Which occupied and virtual blocks of T1 and T2 matter: 6 electrons in 5 orbitals of the anion C=[C-]C=S with its C2–C3 bond stretched to 2.75 Å

The anion C₃H₃S⁻ (SMILES C=[C-]C=S, with its heavy atoms numbered from the left), with its C2–C3 bond stretched from 1.31 to 2.75 Å. Its heavy atoms lie in the xy plane. Bond lengths in Å: C3–S 1.73. We keep 6 electrons in 5 localized RHF/6-31G orbitals, and freeze the other 32. Filled in the mean field: 1 = sp(C2), 2 = pz(S), 3 = pz(C3). Empty: 4 = pz(C2), 5 = π*(C3–S).

H = Σ h_pq E_pq + ½ Σ (pq|rs)(E_pq E_rs − δ_qr E_ps), where E_pq = a_p†a_q + b_p†b_q, and a and b annihilate up and down electrons. Our bounds are for this finite model, defined by these rounded integrals, with h_pq = h_qp, (pq|rs) = (qp|rs) = (rs|pq) and all others zero. All energies are in millihartree.
h11 = −1757, h22 = −1330, h33 = −1511, h44 = −1362, h55 = −1552, h15 = 15, h23 = −98, h24 = 30, h34 = 20
(11|11) = 639, (11|22) = 148, (11|33) = 240, (11|44) = 523, (11|55) = 248, (22|22) = 446, (22|33) = 244, (22|44) = 147, (22|55) = 285, (33|33) = 492, (33|44) = 233, (33|55) = 447, (44|44) = 545, (44|55) = 225, (55|55) = 524
(12|12) = 1, (13|13) = 7, (14|14) = 80, (15|15) = 16, (23|23) = 3, (24|24) = 11, (25|25) = 6, (34|34) = 45, (35|35) = 26, (45|45) = 4
(11|15) = 62, (11|23) = −10, (11|24) = −45, (11|34) = 72, (22|15) = −16, (22|23) = 11, (22|24) = 40, (22|34) = −30, (33|15) = −25, (33|23) = 13, (33|24) = 2, (33|34) = −82, (44|15) = 50, (44|23) = −10, (44|24) = −47, (44|34) = 76, (55|15) = −33, (55|23) = 10, (55|24) = 9, (55|34) = −71
(12|13) = −3, (12|14) = −10, (12|25) = −1, (12|45) = −2, (13|14) = 22, (13|35) = −4, (13|45) = 4, (14|25) = −1, (14|45) = 12, (15|23) = −3, (15|24) = −8, (15|34) = 20, (23|24) = 2, (23|34) = −6, (24|34) = −13, (25|35) = −1, (25|45) = 1, (35|45) = −7

We want the energy E of the lowest singlet to within 5, using only some blocks of the three-index conditions. A block takes each factor from one class of the mean field's orbitals: occupied (o), {1,2,3}; virtual (v), {4,5}. The variational 2-RDM (two-electron reduced density matrix) lower bound, or bootstrap, is a semidefinite program. Its unknowns are the one- and two-body moments (expectation values), and it minimizes ⟨H⟩ under conditions that the true state meets. The moments that it finds, the minimizer, need not be those of any state. They can be taken real, and averaged over spin rotations and the changes of orbitals' signs that leave H unchanged. We start with the sum rules ⟨N⟩ = 6, ⟨E_pq N⟩ = 6⟨E_pq⟩ and ⟨S²⟩ = 0, and with ⟨O†O⟩ ≥ 0 for every O that removes two electrons (the P condition), adds two (Q) or moves one (G). At each step we try further conditions, shortlist them, and from that list keep the cheapest that meets the target, or else the cheapest that gains at least three quarters as much as the best. A new block can be a matrix of its own, or share one with other blocks, which adds the entries between them. If it joins the last matrix that we kept, we count only the rise in cost.

For orbital 1, say, α1 = a1†a1, β1 = b1†b1, α1′ = 1 − α1, n1 = E11, and m1 = 2 − n1. A configuration lists the number of electrons in each orbital. The upper bound comes from a truncated configuration-interaction (CI) trial state, here CISD (up to two electrons moved from 22200), at −5154.72. Its main configurations, with their weights rounded down, are 22200 67.2%, 12111 13.8%, 22110 6.5%, 22002 3.6%, 12201 2.6%, 11211 1.8%. We build several such states with the help of full CI, which is affordable here, and pick one with a small error. Full CI also guides the search, by showing how much is left to gain. Numbers are computed in floating point unless they are called proved. Proved bounds are rounded outwards. Unproved energies and gains can be off by 1 in their last digit, as we round them so that they add up. Working uses the printed numbers, an expectation value given without working uses the unrounded moments, and a 0 may be a small number rounded.

Step 1. P, Q and G give −5176.91, which leaves a gap of 22.19. We show a few of the moments, rounded, in units of 10⁻³. We mostly pick ones that differ a lot from the trial state's, or that a test below depends on.
moment | meaning | trial state | minimizer
m3 | holes in pz(C3) | 306 | 484
n4 | electrons in pz(C2) | 275 | 422
m1n4 | holes in sp(C2) times electrons in pz(C2) | 190 | 293
n4n5 | electrons in pz(C2) times electrons in π*(C3–S) | 157 | 328
E32 | an electron from pz(S) to pz(C3) | 117 | 200
E43 | an electron from pz(C3) to pz(C2) | 336 | 287
E43n4 | an electron from pz(C3) to pz(C2), times electrons in pz(C2) | −39 | −120
Against the trial state, the minimizer changes the terms of H that move no electrons by +29.9. Among the others, it saves most on moving an electron from pz(C3) to pz(C2) (−28.5), then an electron from pz(S) to pz(C3) (−12.9).
With K = n4 + n5 electrons excited, ⟨K(K − 1)⟩/⟨K⟩ would be 1 for double excitations alone. It is 0.81 in the trial state and 1.01 in the minimizer, whose excitations come in larger bunches.

To find the numbered tests, we scan thousands of simple three-index inequalities at the minimizer, and pick a few that it breaks, favouring short ones with a large estimated gain.

Erdahl's T2 condition is ⟨O†O + OO†⟩ ≥ 0 for any sum O of products of a creator followed by two annihilators. The three-body terms cancel.
(1) This tests the amplitude for moving an electron from pz(C3) to pz(C2) with the T2 operators u = b4†a3a5, v = b4†a4a5 and w = b4†a2a5, writing (u,v) for ⟨u†v + vu†⟩.
(u,u) = ⟨α3β4′α5 + α3′β4α5′⟩ = ⟨α5 + α3′β4 − α3′α5 − β4α5⟩ = 199 + 46 − 111 − 107 = 27
(v,v) = ⟨α4β4′α5 + α4′β4α5′⟩ = ⟨β4 − α4β4 + α4α5 − β4α5⟩ = 211 − 39 + 56 − 107 = 121
(w,w) = ⟨α2β4′α5 + α2′β4α5′⟩ = ⟨α5 + α2′β4 − α2′α5 − β4α5⟩ = 199 + 12 − 24 − 107 = 80
(u,v) = ⟨−a4†a3β4 + a4†a3α5⟩ = −(−60) + 27 = 87
(u,w) = ⟨−a3†a2β4 + a3†a2α5⟩ = −21 + 48 = 27
(v,w) = ⟨−a4†a2β4 + a4†a2α5⟩ = −21 + (−9) = −30
For O = 4u − 3v − 2w, (O,O) = 16(27) + 9(121) + 4(80) − 24(87) − 16(27) + 12(−30) = −1039, which is impossible. The trial state gives 211.

T1 is like T2, but for products of three annihilators.
(2) This tests the amplitude for moving an electron from pz(C3) to pz(C2) with the T1 operators u = a1a4b4, v = a1a3b4 and w = a1b3a4.
(u,u) = ⟨α1α4β4 + α1′α4′β4′⟩ = ⟨α1′ − α1′α4 − α1′β4 + α4β4⟩ = 123 − 58 − 88 + 39 = 16
(v,v) = ⟨α1α3β4 + α1′α3′β4′⟩ = ⟨β4 + α1′α3′ − α1′β4 − α3′β4⟩ = 211 + 46 − 88 − 46 = 123
(w,w) = ⟨α1β3α4 + α1′β3′α4′⟩ = ⟨α4 + α1′β3′ − α1′α4 − β3′α4⟩ = 211 + 73 − 58 − 46 = 180
(u,v) = ⟨−a4†a3α1′ + a4†a3β4⟩ = −26 + (−60) = −86
(u,w) = ⟨b4†b3α1′ − b4†b3α4⟩ = 23 − (−60) = 83
(v,w) = ⟨−a3†b4†b3a4⟩ = −131
For O = 11u + 6v − w, (O,O) = 121(16) + 36(123) + 180 + 132(−86) − 22(83) − 12(−131) = −5062, which is impossible. The trial state gives 1478.

A condition's cost is its number of Lagrange multipliers: one for an equation or inequality, and r(r + 1)/2 for each spin block with r rows, which makes 1000 for P, Q and G. Its least eigenvalue is that of its matrix at the current minimizer, in the moments' units, with a row for each distinct product of operators. Its gain is the rise in the bound when we add it and solve again.
condition | cost | least eigenvalue | gain
T1 on ooo | 37 | 534 | 0.00
T1 on oov | 192 | −15 | 0.90
T1 on ovv | 84 | −3.3 | 0.02
T1 on vvv | 3 | 582 | 0.00
T2 on o†oo | 423 | 0.22 | 0.00
T2 on o†ov | 837 | −9.6 | 0.97
T2 on o†vv | 84 | 553 | 0.00
T2 on v†oo | 192 | 558 | 0.00
T2 on v†ov | 378 | −3.5 | 0.02
T2 on v†vv | 39 | 44 | 0.00
We keep T1 on oov, and the gap falls to 21.29.

Step 2.
moment | meaning | trial state | minimizer
m3 | holes in pz(C3) | 306 | 509
n5 | electrons in π*(C3–S) | 277 | 425
m1n4 | holes in sp(C2) times electrons in pz(C2) | 190 | 289
n4n5 | electrons in pz(C2) times electrons in π*(C3–S) | 157 | 335
E43 | an electron from pz(C3) to pz(C2) | 336 | 279
⟨K(K − 1)⟩/⟨K⟩ is 1.01, against 0.81 in the trial state.

(3) This tests the amplitude for moving an electron from pz(C3) to pz(C2) with the T1 operators u = a1a4b4, v = a1a3b4 and w = b1a3a4.
(u,u) = ⟨α1α4β4 + α1′α4′β4′⟩ = ⟨α1′ − α1′α4 − α1′β4 + α4β4⟩ = 117 − 59 − 86 + 38 = 10
(v,v) = ⟨α1α3β4 + α1′α3′β4′⟩ = ⟨β4 + α1′α3′ − α1′β4 − α3′β4⟩ = 210 + 41 − 86 − 50 = 115
(w,w) = ⟨β1α3α4 + β1′α3′α4′⟩ = ⟨α4 + β1′α3′ − β1′α4 − α3′α4⟩ = 210 + 75 − 86 − 171 = 28
(u,v) = ⟨−a4†a3α1′ + a4†a3β4⟩ = −24 + (−56) = −80
(u,w) = ⟨a1†b4†b1a3⟩ = 3
(v,w) = ⟨−a1†b4†b1a4⟩ = 27
For O = 5u + 3v − w, (O,O) = 25(10) + 9(115) + 28 + 30(−80) − 10(3) − 6(27) = −1279, which is impossible. The trial state gives 266.

(4) This tests the amplitude for moving an electron from pz(C3) to pz(C2) with the T2 operators u = b4†a3a5, v = b4†a2a5 and w = b4†a4a5.
(u,u) = ⟨α3β4′α5 + α3′β4α5′⟩ = ⟨α5 + α3′β4 − α3′α5 − β4α5⟩ = 212 + 50 − 124 − 113 = 25
(v,v) = ⟨α2β4′α5 + α2′β4α5′⟩ = ⟨α5 + α2′β4 − α2′α5 − β4α5⟩ = 212 + 16 − 31 − 113 = 84
(w,w) = ⟨α4β4′α5 + α4′β4α5′⟩ = ⟨β4 − α4β4 + α4α5 − β4α5⟩ = 210 − 38 + 54 − 113 = 113
(u,v) = ⟨−a3†a2β4 + a3†a2α5⟩ = −24 + 57 = 33
(u,w) = ⟨−a4†a3β4 + a4†a3α5⟩ = −(−56) + 27 = 83
(v,w) = ⟨−a4†a2β4 + a4†a2α5⟩ = −22 + (−5) = −27
For O = 2u − v − w, (O,O) = 4(25) + 84 + 113 − 4(33) − 4(83) + 2(−27) = −221, which is impossible. The trial state gives 41.

From here on we list a block on its own only if its least eigenvalue is negative, and among the six lowest for single blocks. We try only a few shared matrices: up to five that add a block to the last matrix that we kept and, from step 3, up to two that pair new blocks of the other type, T1 or T2. Where there are more to choose from, we compare their least eigenvalues, and favour low ones. We solve with 12 conditions, and list 7.
condition | cost | least eigenvalue | gain
T1 on ovv | 84 | −5.8 | 0.02
T2 on o†oo | 423 | −0.12 | 0.00
T2 on o†ov | 837 | −1.1 | 0.07
T2 on v†ov | 378 | −6.0 | 0.03
T1 on oov and ooo in one matrix | 187 | −13 | 0.42
T1 on oov and ovv in one matrix | 318 | −51 | 9.54
T1 on oov and vvv in one matrix | 39 | −1.7 | 0.08
The last addition has cut the gain of T2 on o†ov from 0.97 to 0.07. We keep T1 on oov and ovv in one matrix, and the gap falls to 11.75.

Step 3. The unit is now 10⁻⁴.
moment | meaning | trial state | minimizer
m3 | holes in pz(C3) | 3057 | 4126
n4 | electrons in pz(C2) | 2746 | 3730
n5 | electrons in π*(C3–S) | 2767 | 3831
E32 | an electron from pz(S) to pz(C3) | 1171 | 1718
E43 | an electron from pz(C3) to pz(C2) | 3361 | 3489
⟨K(K − 1)⟩/⟨K⟩ is 1.05, against 0.81 in the trial state.

We solve with 12 conditions, and list 6.
condition | cost | least eigenvalue | gain
T2 on o†oo | 423 | −7.6 | 0.01
T2 on o†ov | 837 | −8.6 | 0.02
T1 on oov, ovv and ooo in one matrix | 286 | −191 | 2.42
T1 on oov, ovv and vvv in one matrix | 63 | −224 | 1.69
T2 on o†vv and v†ov in one matrix | 786 | −51 | 0.10
T2 on v†oo and v†ov in one matrix | 1074 | −50 | 0.17
We keep T1 on oov, ovv and ooo in one matrix, and the gap falls to 9.33.

Step 4.
moment | meaning | trial state | minimizer
m3 | holes in pz(C3) | 3057 | 4370
n4 | electrons in pz(C2) | 2746 | 3872
n5 | electrons in π*(C3–S) | 2767 | 4023
E32 | an electron from pz(S) to pz(C3) | 1171 | 1847
E43 | an electron from pz(C3) to pz(C2) | 3361 | 3522
Against the trial state, the minimizer changes the terms of H that move no electrons by +33.1. Among the others, it saves most on moving an electron from pz(C3) to pz(C2) (−19.0), then an electron from pz(S) to pz(C3) (−10.3), then an electron from sp(C2) to π*(C3–S) (−7.0).
⟨K(K − 1)⟩/⟨K⟩ is 1.00, against 0.81 in the trial state.

We solve with 10 conditions, and list 5.
condition | cost | least eigenvalue | gain
T2 on o†oo | 423 | −5.7 | 0.00
T2 on o†ov | 837 | −12 | 0.06
T1 on oov, ovv, ooo and vvv in one matrix | 79 | −46 | 0.29
T2 on o†oo and o†ov in one matrix | 2394 | −17 | 0.17
T2 on o†ov and v†ov in one matrix | 2295 | −14 | 0.17
We keep T1 on oov, ovv, ooo and vvv in one matrix, and the gap falls to 9.04.

Step 5.
moment | meaning | trial state | minimizer
m3 | holes in pz(C3) | 3057 | 4454
n4 | electrons in pz(C2) | 2746 | 3866
n5 | electrons in π*(C3–S) | 2767 | 4088
E32 | an electron from pz(S) to pz(C3) | 1171 | 1903
E43 | an electron from pz(C3) to pz(C2) | 3361 | 3485
⟨K(K − 1)⟩/⟨K⟩ is 1.00, against 0.81 in the trial state.

We solve with 8 conditions, and list 4.
condition | cost | least eigenvalue | gain
T2 on o†oo | 423 | −1.8 | 0.00
T2 on o†ov | 837 | −9.5 | 0.05
T2 on o†oo and o†ov in one matrix | 2394 | −17 | 0.13
T2 on o†ov and v†ov in one matrix | 2295 | −13 | 0.19
We keep T2 on o†ov and v†ov in one matrix, and the gap falls to 8.85.

Step 6.
moment | meaning | trial state | minimizer
m3 | holes in pz(C3) | 3057 | 4429
n4 | electrons in pz(C2) | 2746 | 3922
n5 | electrons in π*(C3–S) | 2767 | 4047
E32 | an electron from pz(S) to pz(C3) | 1171 | 1881
E43 | an electron from pz(C3) to pz(C2) | 3361 | 3544
⟨K(K − 1)⟩/⟨K⟩ is 1.00, against 0.81 in the trial state.

We solve with 8 conditions, and list 5.
condition | cost | least eigenvalue | gain
T2 on o†oo | 423 | −0.12 | 0.00
T2 on o†ov, v†ov and o†oo in one matrix | 2313 | −35 | 0.58
T2 on o†ov, v†ov and o†vv in one matrix | 894 | −5.5 | 0.02
T2 on o†ov, v†ov and v†oo in one matrix | 1452 | −12 | 0.13
T2 on o†ov, v†ov and v†vv in one matrix | 579 | −23 | 0.06
We keep T2 on o†ov, v†ov and o†oo in one matrix, and the gap falls to 8.27.

Step 7.
moment | meaning | trial state | minimizer
m3 | holes in pz(C3) | 3057 | 4455
n4 | electrons in pz(C2) | 2746 | 3777
n5 | electrons in π*(C3–S) | 2767 | 4150
E32 | an electron from pz(S) to pz(C3) | 1171 | 1871
E43 | an electron from pz(C3) to pz(C2) | 3361 | 3495
Against the trial state, the minimizer changes the terms of H that move no electrons by +32.2. Among the others, it saves most on moving an electron from pz(C3) to pz(C2) (−17.2), then an electron from pz(S) to pz(C3) (−11.0), then an electron from sp(C2) to π*(C3–S) (−6.7).
⟨K(K − 1)⟩/⟨K⟩ is 0.98, against 0.81 in the trial state.

We solve with 6 conditions, and list 3.
condition | cost | least eigenvalue | gain
T2 on o†ov, v†ov, o†oo and o†vv in one matrix | 1245 | −12 | 0.23
T2 on o†ov, v†ov, o†oo and v†oo in one matrix | 1992 | −22 | 0.48
T2 on o†ov, v†ov, o†oo and v†vv in one matrix | 813 | −25 | 0.23
We keep T2 on o†ov, v†ov, o†oo and v†oo in one matrix, and the gap falls to 7.79.

We stop here, at our limit of seven steps.

T2′ extends T2 by letting each of its two squares add its own single annihilators, on any of the same orbitals, to O.
These seven additions cost 7475, and fall short of the target. Leaving out each matrix in turn would lose 1.26 and 1.25. For comparison, P, Q and G would leave 9.04 with all of T1 at a cost of 875, or 6.02 with all of T2′ at a cost of 10455.

For the conditions that we kept, the Lagrange multipliers write H as a constant plus terms with nonnegative expectation values (a sum-of-squares certificate, too long to print). Rounding them and the trial state, checking in exact arithmetic and rounding the result outwards proves −5162.51 ≤ E ≤ −5154.71.
Evaluating the certificate in the trial state shows where the remaining gap is, rounded so as to add up: 1.23 in Q, 3.11 in G, 1.54 in T1 on oov, ovv, ooo and vvv in one matrix and 1.91 in T2 on o†ov, v†ov, o†oo and v†oo in one matrix. The other condition has under 0.01. Full CI gives −5158.58, so 3.86 of the gap is the trial state's own error.